The saturation field of the spin-3/2 XXZ bond-alternating chain

Each cell n ∈ ℤ has spins aₙ and bₙ of length 3/2 (ħ = 1), and

H = H₀ − h Sᶻ_total, with H₀ = Σₙ [−(aˣₙbˣₙ + aʸₙbʸₙ) − 3 aᶻₙbᶻₙ + bˣₙaˣₙ₊₁ + bʸₙaʸₙ₊₁ + 3 bᶻₙaᶻₙ₊₁].

Bracket h_sat, the least h at which the polarized state is a ground state.

Bounds and percentage ranges are rounded outwards (lower ends down, upper ends up). Excesses come from the printed numbers.

The polarized state has ⟨H₀⟩ = −3 × 9/4 + 3 × 9/4 = 0 per cell. A magnon (one spin lowered by a step) of momentum k costs an eigenvalue of h + T, where the Hermitian matrix T has

T_aa = 0, T_bb = 0, T_ab = −1.5 + 1.5 e^(−ik).

With u = cos k, det(h + T) = h² + 4.5u − 4.5. This is h² at k = 0 and (h − 3)(h + 3) at k = π. Over all k, the largest root in h occurs at k = π. Below it a magnon lowers the energy, so h_sat ≥ h₁ = 3, where det(h + T) = 4.5(u + 1).

For each spin let ν = s − Sᶻ and β = S⁺/√(2s). Then, summing the quadratic form over sites, H = const + β†(h + T)β + V, with

V = Σₙ [−3 ν(aₙ)ν(bₙ) + 3 ν(bₙ)ν(aₙ₊₁) + h ν(aₙ)(ν(aₙ) − 1)/3 + h ν(bₙ)(ν(bₙ) − 1)/3].

At h = 3, with |A|² = A†A, β†(h + T)β = Σₙ [(1/2) |a⁺ₙ − b⁺ₙ|² + (1/2) |b⁺ₙ + a⁺ₙ₊₁|²]. Magnons attract through ν(aₙ)ν(bₙ), so h₁ might not suffice.

N magnons that change H₀ by E prove h_sat ≥ −E/N. A site named twice is lowered twice. Each row below limits the span from the first magnon to the last, in sites ordered a₁, b₁, a₂, …, which cramps the larger N.

N | greatest span | states | momentum | mean span | h_sat ≥ | above h₁?
2 | 48 | 98 | 0 | 3.5 | 3.03108 | yes
3 | 24 | 650 | π | 2.1 | 3.10811 | yes
4 | 12 | 908 | 0 | 1.1 | 3.50970 | yes
5 | 8 | 956 | π | 1.1 | 3.99253 | yes
6 | 6 | 784 | 0 | 1.0 | 4.55152 | yes

The six magnons favour a₁a₁a₁b₁b₁b₁ (98%), a₁a₁a₁b₁b₁a₂ (1.0%) and b₁a₂a₂b₂b₂b₂ (1.0%).

From above, H is the sum of the translates of

K = −(aˣ₁bˣ₁ + aʸ₁bʸ₁) − 3 aᶻ₁bᶻ₁ + bˣ₁aˣ₂ + bʸ₁aʸ₂ + 3 bᶻ₁aᶻ₂ − h[(1/2) (aᶻ₁ + aᶻ₂) + bᶻ₁],

whose polarized state lies below all its states with 1, 2, 3 and 4 magnons beyond h ≈ 9.487, 9.251, 9.101 and 4.777 respectively (no larger number needs more than the highest of these), so h_sat ≤ 9.487. Longer runs of sites, and added terms that cancel between translates, give these upper bounds:

best cluster tried of each length | equal shares | best terms added | excess over 4.55152 | time
a₁b₁a₂ | 9.487 | 4.5536 | 0.046% | 0.1 s
b₁…a₃ | 4.855 | 4.55209 | 0.013% | 0.3 s
a₁…a₃ | 7.250 | 4.55173 | 0.0046% | 2 s

So 4.55152 ≤ h_sat ≤ 4.55173, which exceeds h₁ by 51.7 to 51.8%. The lower bound comes from the row with N = 6 and greatest span 6, and the upper from the row a₁…a₃, by separate certificates that are not printed.

With coupling g on bᶻₙaᶻₙ₊₁, and 2, 3 and 4 magnons kept within spans of only 32, 16 and 10 sites, which can understate or hide their binding:

g | h₁ | reached at | from 2 to 4 magnons | best upper bound on a₁…a₃
1.5 | 0.75 | k = π | 1.2986 (N = 4) | 2.3156
4.5 | 5.25 | k = π | 5.7344 (N = 4) | 6.7928
6 | 7.5 | k = π | 7.9664 (N = 4) | 9.0365
9 | 12 | k = π | 12.4424 (N = 4) | 13.5283